The order of the low levels of HeH₄⁴⁺ (square pyramid, R = 2 bohr)

Two electrons move in the continuum around fixed nuclei: He is the apex of a square pyramid with every edge R, and H(1), H(2), H(3) and H(4) go round its base, where R = 2. In atomic units Ĥ = h₁ + h₂ + 1/r₁₂, with h = −∇²/2 − 2/r_He − 1/r_H(1) − 1/r_H(2) − 1/r_H(3) − 1/r_H(4). Energies omit the nuclear repulsion, 4·1/2 + 4·2/2 + 2·1/2.828 ≈ 6.707. The point group is C4v, with He at (0, 0, 0.94) and H(1) at (1.41, 0, −0.47) and the others placed by symmetry. Levels are numbered 1¹A₁, 2¹A₁, … in each sector. How much of their order can be proved?

Bounds are rounded outwards (lower ones down, upper ones up). Gaps come from the printed numbers.

The states of h below −0.81 are counted by the eigenvalues above 1 of its Birman–Schwinger kernel. Expanding that in 1925 Sturmians, with a bound on the rest, shows that eigenvalue number 30 is at most 0.968, so there are only 29: 9×a₁ + 7×e + 3×b₁ + 3×b₂. Gaussian orbitals |i⟩ approximate those, and 3×a₁ + b₁ + e + b₂ more allow for correlation. Bounds on their residuals prove h ≥ Σ eᵢ|i⟩⟨i| − 0.81(1 − P), where P projects on all 36. These are the main ones used below, with their radius about the centre of charge, their mean inverse distance from each kind of centre (which shows where they sit) and their e:

orbital | √⟨r²⟩ | ⟨1/r_He⟩ | ⟨1/r_H(1)⟩ | e
1a₁ | 1.17 | 1.86 | 0.55 | −4.078
2a₁ | 1.54 | 0.87 | 0.67 | −2.964
1e | 1.72 | 0.59 | 0.67 | −2.672
1b₁ | 2.06 | 0.47 | 0.67 | −2.022
3a₁ | 2.4 | 0.62 | 0.44 | −1.923
2e | 2.2 | 0.60 | 0.47 | −1.749
4a₁ | 2.3 | 0.53 | 0.47 | −1.739
1b₂ | 2.4 | 0.44 | 0.47 | −1.670
5a₁ | 3.0 | 0.52 | 0.37 | −1.470

Without repulsion a configuration has its bare energy, the sum of its e. A state with an electron outside P is only known to lie above −4.078 − 0.81 = −4.888, a ceiling on every bound from these orbitals. Bazley's projection restores part of the repulsion: by Cauchy–Schwarz, 1/r₁₂ is at least the operator that is (Q r₁₂ Q)⁻¹ on a set Q of configurations and 0 elsewhere, so that replacement lowers every level. Here Q holds all 1296 products, and the true Ĥ in the same space gives upper bounds (40 s). Each gap is relative to the level's distance below the one-electron ion at −4.076.

level | leading configuration (uncertified) | its bare energy | lower | upper | gap
1¹A₁ | (1a₁)² 89% | −4.078 − 4.078 = −8.156 | −7.211 | −7.153 | 1.9%
1³A₁ | 1a₁ 2a₁ 98% | −4.078 − 2.964 = −7.042 | −6.516 | −6.504 | 0.49%
2¹A₁ | 1a₁ 2a₁ 86% | −4.078 − 2.964 = −7.042 | −6.295 | −6.225 | 3.3%
1³E | 1a₁ 1e 98% | −4.078 − 2.672 = −6.750 | −6.241 | −6.225 | 0.74%
1¹E | 1a₁ 1e 96% | −4.078 − 2.672 = −6.750 | −6.177 | −6.147 | 1.4%
1³B₁ | 1a₁ 1b₁ 98% | −4.078 − 2.022 = −6.100 | −5.650 | −5.630 | 1.3%
1¹B₁ | 1a₁ 1b₁ 97% | −4.078 − 2.022 = −6.100 | −5.646 | −5.622 | 1.6%
2³A₁ | 1a₁ 3a₁ 96% | −4.078 − 1.923 = −6.001 | −5.535 | −5.522 | 0.90%
3¹A₁ | 1a₁ 3a₁ 74% | −4.078 − 1.923 = −6.001 | −5.492 | −5.471 | 1.5%
4¹A₁ | (2a₁)² 38% | −2.964 − 2.964 = −5.928 | −5.407 | −5.381 | 2.0%
3³A₁ | 1a₁ 4a₁ 92% | −4.078 − 1.739 = −5.817 | −5.400 | −5.386 | 1.1%
2³E | 1a₁ 2e 93% | −4.078 − 1.749 = −5.827 | −5.355 | −5.335 | 1.6%
1³B₂ | 1a₁ 1b₂ 97% | −4.078 − 1.670 = −5.748 | −5.335 | −5.321 | 1.1%
1¹B₂ | 1a₁ 1b₂ 95% | −4.078 − 1.670 = −5.748 | −5.333 | −5.319 | 1.1%
2¹E | 1a₁ 2e 85% | −4.078 − 1.749 = −5.827 | −5.326 | −5.294 | 2.6%
5¹A₁ | (2a₁)² 43% | −2.964 − 2.964 = −5.928 | −5.313 | −5.279 | 2.8%
3³E | 2a₁ 1e 95% | −2.964 − 2.672 = −5.636 | −5.181 | −5.167 | 1.3%
4³A₁ | 1a₁ 5a₁ 92% | −4.078 − 1.470 = −5.548 | −5.164 | −5.149 | 1.4%

The same calculation puts every other level at −5.139 or above, so exactly 7·1 + 2·2 + 6·3 + 3·6 = 47 states lie lower, counting each level's spin and spatial degeneracy. The proved order is 1¹A₁ < 1³A₁ < {2¹A₁, 1³E} < 1¹E < {1³B₁, 1¹B₁} < 2³A₁ < 3¹A₁ < {4¹A₁, 3³A₁} < {2³E, 1³B₂, 1¹B₂, 2¹E, 5¹A₁} < 3³E < 4³A₁, with chains of overlapping enclosures in braces. Within braces, 2³E lies below 1¹B₂ and 2¹E; 1³B₂ and 1¹B₂ lie below 5¹A₁.

Separate Temple–Lehmann bounds with correlated Gaussians narrow 1¹A₁ to [−7.1596516, −7.1595866], 1³A₁ to [−6.5052920, −6.5051927], 2¹A₁ to [−6.2362, −6.2350] and 1³E to [−6.2276791, −6.2276273]. That sharpens the order to 1¹A₁ < 1³A₁ < 2¹A₁ < 1³E < 1¹E < {1³B₁, 1¹B₁} < 2³A₁ < 3¹A₁ < {4¹A₁, 3³A₁} < {2³E, 1³B₂, 1¹B₂, 2¹E, 5¹A₁} < 3³E < 4³A₁. Within braces, 2³E lies below 1¹B₂ and 2¹E; 1³B₂ and 1¹B₂ lie below 5¹A₁.

Where one configuration makes up at least half of both a triplet and a singlet of the same symmetry, the best of these enclosures test Hund's rule. The means are those of the pure configuration in each spin:

configuration | levels | ⟨r₁₂⟩ | ⟨1/r₁₂⟩ | singlet − triplet | lower level
1a₁ 2a₁ | 1³A₁, 2¹A₁ | 2.04, 1.72 | 0.554, 0.834 | [0.2689927, 0.2702920] | triplet
1a₁ 1e | 1³E, 1¹E | 2.10, 1.89 | 0.540, 0.655 | [0.0506273, 0.0806791] | triplet
1a₁ 1b₁ | 1³B₁, 1¹B₁ | 2.34, 2.32 | 0.479, 0.504 | [−0.016, 0.028] | undecided
1a₁ 3a₁ | 2³A₁, 3¹A₁ | 2.31, 2.22 | 0.506, 0.613 | [0.030, 0.064] | triplet
1a₁ 2e | 2³E, 2¹E | 2.29, 2.21 | 0.523, 0.604 | [0.009, 0.061] | triplet
1a₁ 1b₂ | 1³B₂, 1¹B₂ | 2.56, 2.54 | 0.445, 0.463 | [−0.012, 0.016] | undecided